A gap by homotopy, when a simple bound is too crude: the valence electrons of the sulfonium ion with the three bonds at S in one plane

The sulfonium ion (H₃S⁺, SMILES [SH3+]), with the three bonds at S in one plane. Bond lengths in Å: S–H2, S–H4 1.36; S–H3 1.35. We keep 8 electrons in 7 delocalized RHF/cc-pVDZ orbitals, named by their main parts, and freeze the other 10. Filled in the mean field: 1 = σ(S–H2) + σ(S–H3) + σ(S–H4), 2 = σ(S–H2) − σ(S–H3) + σ(S–H4), 3 = σ(S–H2) − σ(S–H4), 4 = p(S). Empty: 5 = σ*(S–H2) + σ*(S–H3) + σ*(S–H4), 6 = σ*(S–H2) − σ*(S–H4), 7 = σ*(S–H2) − σ*(S–H3) + σ*(S–H4).
H = Σ h_pq E_pq + ½ Σ (pq|rs) (E_pq E_rs − δ_qr E_ps), where E_pq = a†_p↑ a_q↑ + a†_p↓ a_q↓. It is defined by these rounded integrals, in millihartree, with h_pq = h_qp and (pq|rs) = (qp|rs) = (rs|pq). Any others are small, and are set to zero.
h11 = −4229, h22 = −3707, h33 = −3706, h44 = −3565, h55 = −2923, h66 = −2965, h77 = −2965, h15 = −383, h25 = −1, h27 = −359, h36 = −359
(11|11) = 493, (11|22) = 451, (11|33) = 450, (11|44) = 457, (11|55) = 391, (11|66) = 426, (11|77) = 427, (22|22) = 484, (22|33) = 386, (22|44) = 399, (22|55) = 387, (22|66) = 380, (22|77) = 445, (33|33) = 484, (33|44) = 399, (33|55) = 388, (33|66) = 445, (33|77) = 380, (44|44) = 481, (44|55) = 356, (44|66) = 382, (44|77) = 382, (55|55) = 378, (55|66) = 387, (55|77) = 387, (66|66) = 444, (66|77) = 372, (77|77) = 444
(12|12) = 113, (13|13) = 113, (14|14) = 83, (15|15) = 52, (16|16) = 46, (17|17) = 46, (23|23) = 49, (24|24) = 19, (25|25) = 58, (26|26) = 33, (27|27) = 88, (34|34) = 19, (35|35) = 58, (36|36) = 88, (37|37) = 33, (45|45) = 28, (46|46) = 14, (47|47) = 14, (56|56) = 107, (57|57) = 107, (67|67) = 36
(11|15) = 67, (11|27) = 65, (11|36) = 65, (22|12) = −60, (22|15) = 30, (22|17) = 10, (22|25) = 39, (22|27) = 9, (22|36) = 50, (22|57) = −58, (33|12) = 60, (33|15) = 31, (33|17) = −10, (33|25) = −39, (33|27) = 50, (33|36) = 9, (33|57) = 58, (44|15) = 80, (44|27) = 69, (44|36) = 69, (55|15) = 9, (55|27) = −1, (55|36) = −2, (66|12) = 25, (66|15) = 26, (66|17) = −25, (66|25) = −40, (66|27) = 36, (66|36) = 3, (66|57) = 44, (77|12) = −26, (77|15) = 26, (77|17) = 25, (77|25) = 40, (77|27) = 3, (77|36) = 37, (77|57) = −44
(12|17) = 26, (12|25) = −39, (12|27) = 40, (12|36) = −40, (12|57) = 91, (13|16) = 26, (13|23) = 60, (13|26) = −40, (13|35) = −39, (13|37) = −40, (13|56) = 91, (13|67) = 25, (14|45) = 43, (15|27) = 52, (15|36) = 52, (16|23) = −10, (16|26) = 1, (16|35) = 30, (16|37) = 1, (16|56) = −3, (16|67) = −25, (17|25) = 30, (17|27) = −1, (17|36) = 1, (17|57) = −3, (23|26) = −20, (23|35) = −39, (23|37) = −20, (23|56) = 58, (23|67) = 32, (24|47) = 14, (25|27) = −32, (25|36) = 32, (25|57) = −61, (26|35) = 32, (26|37) = 28, (26|56) = −49, (26|67) = −17, (27|36) = 27, (27|57) = 49, (34|46) = 14, (35|37) = 32, (35|56) = −61, (35|67) = −40, (36|57) = −49, (37|56) = −49, (37|67) = −16, (56|67) = 44

The aim is a proved window on the lowest singlet level of one symmetry, starting from an operator below H whose levels can be written down. The exact low levels and their states were computed first, by diagonalization. No proof relies on them, but they were used to pose the problem, and help to choose the symmetry, where to start, which bounds to try or keep and when to stop. A ket such as |2u22d00⟩ is the normalized, spin-adapted configuration with those occupations n1, n2, …, where u and d are single electrons that raise and lower the running spin by ½ (Condon–Shortley phases, creators in orbital order). Numbers are shown rounded, so 0.00 need not be exactly zero, and bounds are rounded outwards. Any number whose inputs aren't all shown comes from unrounded values, and a list of the lowest or largest may stop within a tie.

Setting up
Every term of H conserves the parity of n4 and of n3 + n6. E₁ ≤ E₂ ≤ … are the levels of H on the 152 singlet configurations of 8 electrons with n4 even and n3 + n6 even.
Measure energies from ⟨2222000|H|2222000⟩ = −19096. The mean field of |2222000⟩, F_pq = h_pq + Σ_r n_r [(pq|rr) − ½(pr|rq)], has F11 = −1329, F22 = −932, F33 = −933, F44 = −695, F55 = −75, F66 = 120 and F77 = 122, with the rest at most 2 in size.
The lowest diagonal energies:
  |2222000⟩ at 0
  ⟨2u22d00|H|2u22d00⟩ = F55 − F22 − (22|55) + 2(25|25) = −75 + 932 − 387 + 2·58 = 586
  ⟨2220200|H|2220200⟩ = 2F55 − 2F44 + (44|44) + (55|55) − 4(44|55) + 2(45|45) = −2·75 + 2·695 + 481 + 378 − 4·356 + 2·28 = 731
  |22u20d0⟩ at 784, |2u2200d⟩ at 785, |u222d00⟩ at 967

A trial state for E₁
Let ψ be the normalized lowest state in a trial space of selected configurations, with the mean μ (an upper bound), the residual r = (H − μ)ψ and the variance σ² = |r|². Select |2222000⟩. Then μ = 0.0 and σ² = 60100. Adding a configuration f, with residual r and Δ = H_ff − μ, should lower μ by the second-order gain √(Δ²/4 + r²) − Δ/2 ≈ r²/Δ. Each addition cancels its share of σ², but brings new residuals.
Candidates to add:
  |2202200⟩: r = 58, Δ = 1142, gain 2.9, share 6%
  |2202020⟩: r = 88, Δ = 1430, gain 5.4, share 13%
  |2ud2ud0⟩: r = −64, Δ = 1357.5, gain 3.0, share 7%
  |2ud20ud⟩: r = −55, Δ = 1421, gain 2.1, share 5%
  |2022200⟩: r = 58, Δ = 1144, gain 2.9, share 6%
  |2022002⟩: r = 88, Δ = 1432, gain 5.4, share 13%
  |u2d2ud0⟩: r = −82, Δ = 1836, gain 3.7, share 11%
  |ud22u0d⟩: r = −82, Δ = 1838, gain 3.7, share 11%
Add all but |2202200⟩ and |2ud20ud⟩, the best six of these for μ. Then μ = −26.0 and σ² = 25000. Choosing by gain gives μ = −26.0, σ² = 25100. If the first level is E and the second is at least β > μ, then ⟨(H − E)(H − β)⟩ ≥ 0 gives Temple's bound E ≥ μ − σ²/(β − μ), whose last term is the loss.

Dropping every square
For any occupations ν, put ρ_pp = n_p − ν_p and, for p < q, ρ_pq = E_pq + E_qp. With a and b running over these pairs, H = c + Σ u_a ρ_a + W, where W = ½ Σ (a|b) ρ_a ρ_b and u_pq = h_pq + Σ_r [ν_r (pq|rr) − ½(pr|rq)]. Any part of W with a positive definite matrix is a sum of squares and can be dropped, as in Onsager's argument.
Take ν from |2222000⟩, so that u_pq = F_pq + ½ Σ_r (ν_r − 1)(pr|rq):
  u11 = −1329 + ½(493 + 113 + 113 + 83 − 52 − 46 − 46) = −1000
  u22 = −932 + ½(113 + 484 + 49 + 19 − 58 − 33 − 88) = −689
  u33 = −933 + ½(113 + 49 + 484 + 19 − 58 − 88 − 33) = −690
  u44 = −695 + ½(83 + 19 + 19 + 481 − 28 − 14 − 14) = −422
  u55 = −75 + ½(52 + 58 + 58 + 28 − 378 − 107 − 107) = −273
  u66 = 120 + ½(46 + 33 + 88 + 14 − 107 − 444 − 36) = −83
  u77 = 122 + ½(46 + 88 + 33 + 14 − 107 − 36 − 444) = −81
  u27 = −2 + ½(26 + 9 − 20 + 14 + 61 + 17 − 3) = 50
  u36 = −2 + ½(26 − 20 + 9 + 14 + 61 − 3 + 16) = 49.5
  u15 = 15.5, u25 = −1
There W has the mean ½ Σ (pq|pq)⟨ρ_pq²⟩ = 52 + 46 + 46 + 58 + 33 + 88 + 58 + 88 + 33 + 28 + 14 + 14 = 558, so c = −558. The rounded matrix (a|b) is positive definite, by an exact check, once 1.5 is added to each (pq|pq) with p < q. As ρ_pq² ≤ 4, this shows that W ≥ −½·1.5·4·21 = −63. That leaves the one-electron operator 4981 + Σ u_pq E_pq. Rotating the orbitals within each symmetry to diagonalize u turns its diagonal into −1000.3, −693.1, −694.0, −422.0, −272.7, −79.0 and −76.9. The lowest fillings in this sector:
  2222000, one singlet: 4981 − 2·1000.33 − 2·693.1 − 2·694.0 − 2·422.0 = −637.9
  2220200, one singlet: −637.9 + 2·422.0 − 2·272.67 = −339.2
  2122100, one singlet: −637.85 + 693.1 − 272.67 = −217.4
  2220101, one singlet: −637.85 + 2·422.0 − 272.67 − 76.9 = −143.4
  2212010, one singlet: −637.85 + 694.01 − 79.0 = −22.8
  2122001, one singlet: −637.9 + 693.1 − 76.9 = −21.7
  2220020, one singlet: −637.85 + 2·422.0 − 2·78.99 = 48.2
  2220002, one singlet: −637.9 + 2·422.0 − 2·76.9 = 52.3
So E₁ ≥ −638, E₂ ≥ −340, E₆ ≥ −22 and E₇ ≥ 48. With β = −340, which isn't above μ, there's no bound yet.

Putting the squares back gradually
Call that one-electron operator B. As V = H − B ≥ 0, every level of H(s) = B + sV rises with s. So start from a level of B that is high enough, and raise s, so that the level below rises towards it. A lower bound on that level there holds for all larger s, which leaves one level fewer to follow (Goerisch's and Plum's homotopy).
The eigenvalues θ₁ ≤ θ₂ ≤ … of H in a trial space of selected configurations (Ritz values) bound the levels from above. Their unit vectors φ_k, with the largest coefficient positive, have residuals r_k = (H − θ_k)φ_k outside that space. Lehmann's bound is Temple's for m states at once. If level m + 1 is at least β > θ_m, then levels 1 to m are at least the eigenvalues, in order, of the matrix L_kl = θ_k δ_kl − r_k·r_l/√((β − θ_k)(β − θ_l)). For every s, select the 130 configurations with at most four electrons moved from |2222000⟩. Each bound is L's top eigenvalue. At each stage, scan all the remaining s up to 1, in steps of 0.02, and take the one with the highest bound plus 15s, which favours long steps. The rows show that s, up to two others near it and the one nearest the estimate. The homotopy was run from each of B's levels 3 to 8, in each of three trial spaces. The run below was picked, among those of at most four stages that raise s at least twice, for a wide gap at a low cost.
At s = 0, θ₆ = −22 belongs to 0.98|2u2200d⟩ + 0.11|2222000⟩ + …, in which ⟨V⟩ = 825. So it should reach β = 48 near s = 70/825 = 0.08. From the scan:
  s = 0.04: θ₆ = 11.7, L66 = 11.7 − 0.0143/36.3 = 11.7, level 6 ≥ 11
  s = 0.08: θ₆ = 45.1, L66 = 45.08 − 0.0253/2.92 = 45.1, level 6 ≥ 45
  s = 0.12: θ₆ = 78.1, too far
Take s = 0.08, so E₆ ≥ 45. There θ₅ = 40.8 leaves no room for another step, but the same matrix gives E₅ ≥ 40.
At s = 0.08, θ₄ = −52 belongs to 0.99|2220u0d⟩ + 0.08|22u0udd⟩ + …, in which ⟨V⟩ = 1133. So it should reach β = 40 near s = 0.08 + 92/1133 = 0.16. From the scan:
  s = 0.14: θ₄ = 15.6, L44 = 15.6 − 5.78/24.4 = 15.4, level 4 ≥ 15
  s = 0.16: θ₄ = 37.8, L44 = 37.795 − 7.02/2.205 = 34.6, level 4 ≥ 34
  s = 0.2: θ₄ = 81.7, too far
Take s = 0.16, so E₄ ≥ 34.
At s = 0.16, θ₃ = −86 belongs to 0.99|2u22d00⟩ + 0.08|2uu2dd0⟩ + …, in which ⟨V⟩ = 802. So it should reach β = 34 near s = 0.16 + 120/802 = 0.31. From the scan:
  s = 0.18: θ₃ = −70.0, L33 = −70.004 − 0.0973/104 = −70.005, level 3 ≥ −71
  s = 0.28: θ₃ = 8.6, L33 = 8.6 − 0.563/25.4 = 8.6, level 3 ≥ 8
  s = 0.3: θ₃ = 24.1, L33 = 24.06 − 0.743/9.94 = 23.99, level 3 ≥ 23
Take s = 0.3, so E₃ ≥ 23.
At s = 0.3, θ₂ = −18 belongs to 0.99|2220200⟩ − 0.08|2220020⟩ + …, in which ⟨V⟩ = 1003. So it should reach β = 23 near s = 0.3 + 41/1003 = 0.34. From the scan:
  s = 0.3: θ₂ = −18.2, L22 = −18.2 − 3.27/41.2 = −18.3, level 2 ≥ −19
  s = 0.34: θ₂ = 21.5, L22 = 21.53 − 4.65/1.47 = 18.4, level 2 ≥ 18
  s = 0.38: θ₂ = 60.6, too far
Take s = 0.34, so E₂ ≥ 18.

Closing the window on E₁
With β = 18, E₁ ≥ −26.0 − 25000/44.0 = −595. From here, aim for a window of at most 2 on E₁.

Improving the trial state for E₁
The largest |r| are 61 on |2ud20ud⟩, 59 on |2202200⟩ and 58 on |0222200⟩. Totals above each cut:
  above 20: 12 configurations, gain 15, share 92%
  above 10: 20 configurations, gain 16, share 96%
  above 5: 33 configurations, gain 16, share 99%
  above 3: 46 configurations, gain 16, share 99.6%
This step's goal is to bring the window on E₁ below 1.8. Of the cuts on |r| that were tried (50, 30, 20, 10, 5 and 3), take the highest that meets the goal. Add all above 3, and then any whose new residuals are above it, which takes the trial space from seven to 74 configurations. Then μ = −42.01 and σ² = 101. So E₁ ≥ −42.01 − 101/60.0 = −43.70.

Result
So E₁ lies in [−43.7, −42.01], a window of 1.69. Diagonalization gives E₁ = −42.056 and E₂ = 518 (computed).

A second case: two S–H σ bonds of the sulfonium ion with its S–H2, S–H3 and S–H4 bonds stretched to 2.10 Å

The sulfonium ion (H₃S⁺, SMILES [SH3+]), with its S–H2, S–H3 and S–H4 bonds stretched from 1.36 to 2.10 Å. We keep 4 electrons in 4 delocalized RHF/6-31G* orbitals, named by their main parts, and freeze the other 14. Filled in the mean field: 1 = σ(S–H2) + σ(S–H4), 2 = σ(S–H2) − σ(S–H4). Empty: 3 = σ*(S–H2) + σ*(S–H4), 4 = σ*(S–H2) − σ*(S–H4).
Now H has these integrals:
h11 = −1811, h22 = −1711, h33 = −1453, h44 = −1434, h13 = −154, h24 = −123
(11|11) = 405, (11|22) = 359, (11|33) = 360, (11|44) = 340, (22|22) = 369, (22|33) = 337, (22|44) = 348, (33|33) = 375, (33|44) = 362, (44|44) = 370
(12|12) = 65, (13|13) = 92, (14|14) = 49, (23|23) = 60, (24|24) = 100, (34|34) = 132
(11|13) = 55, (11|24) = 25, (22|13) = 31, (22|24) = 41, (33|13) = −8, (33|24) = −29, (44|13) = −17, (44|24) = −13
(12|14) = −33, (12|23) = −38, (12|34) = 79, (13|24) = 81, (14|23) = 54, (14|34) = −70, (23|34) = −78

The aim is a proved window on the lowest singlet level of one symmetry, starting from an operator below H whose levels can be written down. Again the exact levels and states were used to pose the problem, and help to choose the symmetry, where to start, which bounds to try or keep and when to stop.

Setting up
Every term of H conserves the parity of n2 + n4. E₁ ≤ E₂ ≤ … are the levels of H on the 12 singlet configurations of 4 electrons with n2 + n4 even.
Measure energies from ⟨2200|H|2200⟩ = 2h11 + 2h22 + (11|11) + (22|22) + 4(11|22) − 2(12|12) = −2·1811 − 2·1711 + 405 + 369 + 4·359 − 2·65 = −4964. The mean field of |2200⟩ has F11 = −753, F22 = −689, F33 = −211 and F44 = −207, with the rest at most 1 in size.
The lowest diagonal energies:
  |2200⟩ at 0
  ⟨2u0d|H|2u0d⟩ = F44 − F22 − (22|44) + 2(24|24) = −207 + 689 − 348 + 2·100 = 334
  ⟨u2d0|H|u2d0⟩ = F33 − F11 − (11|33) + 2(13|13) = −211 + 753 − 360 + 2·92 = 366
  ⟨2020|H|2020⟩ = 2F33 − 2F22 + (22|22) + (33|33) − 4(22|33) + 2(23|23) = −2·211 + 2·689 + 369 + 375 − 4·337 + 2·60 = 472

A trial state for E₁
Select |2200⟩. Then μ = 0.0 and σ² = 44900.
Candidates to add:
  |2020⟩: r = 60, Δ = 472, gain 7.5, share 8%
  |2002⟩: r = 100, Δ = 511, gain 19, share 22%
  |uudd⟩: r = −46.8, Δ = 614.5, gain 3.5, share 5%
  |udud⟩: r = −135, Δ = 707.5, gain 25, share 41%
  |0220⟩: r = 92, Δ = 608, gain 14, share 19%
  |0202⟩: r = 49, Δ = 605, gain 3.9, share 5%
Add all but |uudd⟩ and |0202⟩, the best four of these for μ. Then μ = −67.28 and σ² = 7860.

Dropping every square
Take ν from |2200⟩, so that u_pq = F_pq + ½ Σ_r (ν_r − 1)(pr|rq):
  u11 = −753 + ½(405 + 65 − 92 − 49) = −588.5
  u22 = −689 + ½(65 + 369 − 60 − 100) = −552
  u33 = −211 + ½(92 + 60 − 375 − 132) = −388.5
  u44 = −207 + ½(49 + 100 − 132 − 370) = −383.5
  u13 = 1 + ½(55 − 38 + 8 + 70) = 48.5
  u24 = 1 + ½(−33 + 41 + 78 + 13) = 50.5
There W has the mean ½ Σ (pq|pq)⟨ρ_pq²⟩ = 92 + 49 + 60 + 100 = 301, so c = −301. The rounded matrix (a|b) is positive definite, by an exact check, once 0.5 is added to each (pq|pq) with p < q. As ρ_pq² ≤ 4, this shows that W ≥ −½·0.5·4·6 = −6. That leaves the one-electron operator 1974 + Σ u_pq E_pq. Rotating the orbitals within each symmetry to diagonalize u turns its diagonal into −599.6, −566.0, −377.4 and −369.5. The lowest fillings in this sector:
  2200, one singlet: 1974 − 2·599.6 − 2·566.0 = −357.2
  2101, one singlet: −357.23 + 565.98 − 369.52 = −160.8
  1210, one singlet: −357.2 + 599.6 − 377.4 = −135.0
  2020, one singlet: −357.2 + 2·566.0 − 2·377.4 = 20.0
  2002, one singlet: −357.2 + 2·565.98 − 2·369.52 = 35.7
So E₁ ≥ −358, E₂ ≥ −161, E₃ ≥ −135 and E₄ ≥ 20. With β = −161, which isn't above μ, there's no bound yet.

Putting the squares back gradually
For every s, select the 11 configurations with at most three electrons moved from |2200⟩. The homotopy was run from each of B's levels 3 to 8, in each of two trial spaces. The run below was picked, among those of at most four stages that raise s at least twice, for a wide gap at a low cost. A run with more stages reached β = 15 (computed).
At s = 0, θ₃ = −135 belongs to 0.84|u2d0⟩ + 0.29|2200⟩ + …, in which ⟨V⟩ = 610. So it should reach β = 20 near s = 155/610 = 0.25. From the scan:
  s = 0.22: θ₃ = −3.5, L33 = −3.5 − 134/23.5 = −9.2, level 3 ≥ −10
  s = 0.24: θ₃ = 7.5, L33 = 7.45 − 128.5/12.55 = −2.8, level 3 ≥ −3
  s = 0.26: θ₃ = 18.2, L33 = 18.218 − 113.4/1.782 = −45.4, the other entries lift the top eigenvalue to −38.2, level 3 ≥ −39
  s = 0.28: θ₃ = 28.8, too far
Take s = 0.24, so E₃ ≥ −3.
At s = 0.24, θ₂ = −47 belongs to 0.83|2u0d⟩ − 0.47|u2d0⟩ + …, in which ⟨V⟩ = 391. So it should reach β = −3 near s = 0.24 + 44/391 = 0.35. From the scan:
  s = 0.32: θ₂ = −17.6, L22 = −17.6 − 4.62/14.6 = −17.9, level 2 ≥ −18
  s = 0.36: θ₂ = −3.8, L22 = −3.845 − 1.77/0.845 = −5.9, level 2 ≥ −6
  s = 0.4: θ₂ = 9.4, too far
Take s = 0.36, so E₂ ≥ −6.

Closing the window on E₁
With β = −6, E₁ ≥ −67.28 − 7860/61.3 = −196. From here, aim for a window of at most 10 on E₁.

Improving the trial state for E₁
The largest |r| are 63 on |0022⟩, 38 on |0202⟩ and 35 on |2u0d⟩. This step's goal is to bring the window on E₁ below 9.2. Of the cuts on |r| that were tried (50, 30 and 20), take the highest that meets the goal. Add all above 30, which takes the trial space from five to eight configurations. Then μ = −76.4 and σ² = 565. So E₁ ≥ −76.38 − 565/70.4 = −84.5.

Result
So E₁ lies in [−84.5, −76.3], a window of 8.2. Diagonalization gives E₁ = −77.81 and E₂ = 167 (computed).